Stability against breakup of charges (−1, −1, +4, −1, −1) of masses (10, 5, 3, 1, 1) in a plane

Five point charges move in a continuous plane, with H = Σ pᵢ²/2mᵢ + Σᵢ<ⱼ qᵢqⱼ/rᵢⱼ and ħ = 1. Particles 1 to 5 have charges −1, −1, +4, −1, −1 and masses 10, 5, 3, 1, 1. E is the bottom of the spectrum, at zero total momentum, with identical particles symmetric in space. Labels such as 13 name groups of particles. Is there a bound state, and by how much?

All bounds are rounded outwards (lower ones down, upper ones up). Percentages come from the printed numbers and, except the first trial function's, are rounded down.

By the HVZ theorem the continuum starts at the lowest breakup into two fragments. A trial energy proves binding only against lower bounds on those. A fragment with no attraction counts as 0, and a pair with attraction −g/r and ν = 1/mᵢ + 1/mⱼ has −2g²/ν. Triples are bounded below by a verified local energy (Barta) or by their pairs, and quadruples by a splitting into triples. Upper bounds come from Gaussians or from their own breakups. Rounded outwards:
13: g = 4, ν = 13/30, energy [−73.847, −73.846]
23: g = 4, ν = 8/15, energy −60
34, 35: g = 4, ν = 4/3, energy −24
123: [−125.033, −124.682], at least 68% below its pair 13
134, 135: [−90.431, −90.079], at least 21% below its pair 13
234, 235: [−76.327, −76.076], at least 26% below its pair 23
345: [−41.657, −41.546], at least 73% below its pair 34
1234, 1235: [−134.806, −132.906]
1345: [−101.697, −100.514]
2345: [−87.493, −86.436]

The breakups, up to symmetry, are:
fragments | their charges | energy
1234 + 5 | +1, −1 | [−134.806, −132.906]
123 + 45 | +2, −2 | [−125.033, −124.682]
1345 + 2 | +1, −1 | [−101.697, −100.514]
134 + 25 | +2, −2 | [−90.431, −90.079]
2345 + 1 | +1, −1 | [−87.493, −86.436]
234 + 15 | +2, −2 | [−76.327, −76.076]
245 + 13 | −3, +3 | [−73.847, −73.846]
145 + 23 | −3, +3 | −60
345 + 12 | +2, −2 | [−41.657, −41.546]
124 + 35 | −3, +3 | −24
1245 + 3 | −4, +4 | 0
The lowest is 1234 + 5. If the lowest breakup has oppositely charged fragments, their 1/r tail binds them. Here every breakup is of that type. So the system is bound whatever a trial function gives.

A first trial function is exp(−Σ aᵢⱼrᵢⱼ²), with a₁₃ = 120, a₂₃ = 66, a₃₄ = a₃₅ = 2.7 and the rest zero. Its kinetic energy is Σaν ≈ (120 × 13/30 + 66 × 8/15 + 2 × 2.7 × 4/3) ≈ 94.4. Each ⟨1/r⟩ is √(2π/Ω), where Ω is the pair's resistance in a network of conductances aᵢⱼ: Ω₁₂ = 0.02348, Ω₁₃ = 0.008333, Ω₁₄ = Ω₁₅ = 0.3787, Ω₂₃ = 0.01515, Ω₂₄ = Ω₂₅ = 0.3855, Ω₃₄ = Ω₃₅ = 0.3704, Ω₄₅ = 0.7407. The potential energy is 16.36 − 4 × 27.46 + 2 × 4.073 − 4 × 20.36 + 2 × 4.037 − 8 × 4.119 + 2.913 ≈ −188.7. The total, about −94.3, is 30% short of −134.806.

Sums of such Gaussians, symmetrized and with every aᵢⱼ locally optimized as a random search adds terms, under a growing cap on their widths, give in ball arithmetic the upper bounds U. Margins are relative, and rounded down.
Gaussians | U | margin below −134.806 | below −132.906 (no proof) | seconds
1 | −106.2 | −21.3% | −20.1% | 0.03
4 | −129.7 | −3.79% | −2.42% | 0.1
12 | −135.4 | 0.440% | 1.87% | 0.7
35 | −136.721 | 1.42% | 2.87% | 2.1
100 | −136.965 | 1.60% | 3.05% | 6.4
300 | −137.000 | 1.62% | 3.08% | 34

U first passes −134.806 with 12 Gaussians. The system is bound, by at least 2.19. A separate splitting of H into triples gives E ≥ −140.90, so the binding energy is at most 8.00.

In the last trial state (⟨1/r⟩ is rounded so as to raise the energy, and ⟨r⟩ is uncertified):
pairs | qᵢqⱼ | ⟨1/r⟩ | ⟨r⟩ | ⟨r⟩ of the pair alone
12 | +1 | 22.295 | 0.0737 | –
13 | −4 | 37.465 | 0.0527 | 0.0542
14, 15 | +1 | 6.4557 | 0.311 | –
23 | −4 | 29.913 | 0.0660 | 0.0667
24, 25 | +1 | 6.1932 | 0.315 | –
34, 35 | −4 | 6.9578 | 0.310 | 0.167
45 | +1 | 3.5864 | 0.471 | –